The magnetization curve of the spin-(1, ½) Heisenberg cross-coupled ladder

Each cell n ∈ ℤ has spins aₙ and bₙ of lengths 1 and ½ (ħ = 1), and

H = H₀ − h Sᶻ_total, with H₀ = Σₙ [aₙ·aₙ₊₁ + bₙ·bₙ₊₁ + 2 aₙ·bₙ − aₙ·bₙ₊₁ − bₙ·aₙ₊₁].

Bound M, the ground state's Sᶻ per cell, for h ≥ 0.

Bounds on energies, M and h are rounded outwards (lower ones down, upper ones up). Widths come from the printed bounds.

Let e(h) be the ground-state energy per cell. At h = 4, the translates of

K = a₁·a₂ + b₁·b₂ + a₁·b₁ + a₂·b₂ − a₁·b₂ − b₁·a₂ − 2 aᶻ₁ − 2 aᶻ₂ − 2 bᶻ₁ − 2 bᶻ₂

add up to H. The lowest sectors of K begin at −4.75 for total Sᶻ = 0 (10 states), −5.75 for 1 (8), −5.75 for 2 (4) and −4.75 for 3 (1). So e(4) ≥ −5.75.

Below, L ≤ e comes in the same way from clusters of up to nine spins, with optimized weights. These are separate certificates, which are not printed, and L(4) = −5.565 improves on the bound from K. A matrix-product state with ⟨H₀⟩ ≤ ε and magnetization m (both rounded safely) gives e ≤ U = ε − hm, rounded up. Reversing all spins shows that M ≥ 0 for h > 0. A ground state at h is a trial state at h′, so (h′ − h)M ≤ U(h) − L(h′), and the best h′ on each side gives the last column. A cluster certificate proves M = 1.5 for h > 6.001.

h | ε | m | U | L | proved M
0 | −4.0036 | 0 | −4.0036 | −4.089 | within ±0.16
0.5 | −3.989 | 0.051 | −4.0145 | −4.105 | 0 to 0.24
1 | −3.922 | 0.139 | −4.061 | −4.157 | 0 to 0.33
1.5 | −3.7912 | 0.2433 | −4.1561 | −4.252 | 0.05 to 0.44
2 | −3.5936 | 0.3561 | −4.3058 | −4.389 | 0.14 to 0.55
2.5 | −3.3288 | 0.4737 | −4.513 | −4.595 | 0.26 to 0.66
3 | −2.9967 | 0.5944 | −4.7799 | −4.853 | 0.39 to 0.79
3.5 | −2.5901 | 0.7194 | −5.108 | −5.173 | 0.51 to 0.90
4 | −2.1087 | 0.8478 | −5.4999 | −5.565 | 0.65 to 1.01
4.5 | −1.5484 | 0.9796 | −5.9566 | −6.004 | 0.78 to 1.15
5 | −0.9008 | 1.1159 | −6.4803 | −6.529 | 0.95 to 1.26
5.5 | −0.1362 | 1.2614 | −7.0739 | −7.108 | 1.08 to 1.36
6 | 1.25001 | 1.5 | −7.74999 | −7.75001 | 1.28 to 1.5
6.5 | 1.25 | 1.5 | −8.5 | −8.5 | 1.5

The trial magnetization rises at every step of this grid until it saturates.

At h = 3, the rows 2 and 4 give (−4.389 + 4.7799)/1 ≤ M ≤ (−4.7799 + 5.565)/1. That interval depends on the cluster (a run of sites in the order a₁, b₁, a₂, …) as follows.

best of up to three clusters of each length, by the sum of both L | L(2) | L(4) | M(3) | width, as a part of saturation | time
a₁…b₂ | −4.75001 | −5.75 | 0.02 to 0.98 | 64% | 0.04 s
a₁…a₃ | −4.585 | −5.702 | 0.19 to 0.93 | 49% | 0.1 s
a₁…b₃ | −4.491 | −5.661 | 0.28 to 0.89 | 41% | 0.2 s
a₁…a₄ | −4.446 | −5.587 | 0.33 to 0.81 | 32% | 1 s
a₁…b₄ | −4.414 | −5.576 | 0.36 to 0.80 | 29% | 2 s
first table (up to 9 spins) | −4.389 | −5.565 | 0.39 to 0.79 | 27% | 8 s

The rounded table can't prove an exactly flat plateau, but it limits how wide one can be. A state of magnetization M has ⟨H₀⟩ ≥ L + hM for every row of the first table. To be a ground state it must lie at or below every trial energy, which is possible only between the fields listed here for chosen values of M.

M | ⟨H₀⟩ ≥ | lowest h | highest h
0 | −4.089 | 0 | (−3.922 + 4.089)/0.139 ≤ 1.21
1/2 | −3.345 | (−3.345 + 3.7912)/(0.5 − 0.2433) ≥ 1.73 | (−2.5901 + 3.345)/(0.7194 − 0.5) ≤ 3.45
1 | −1.504 | (−1.504 + 2.1087)/(1 − 0.8478) ≥ 3.97 | (−0.9008 + 1.504)/(1.1159 − 1) ≤ 5.21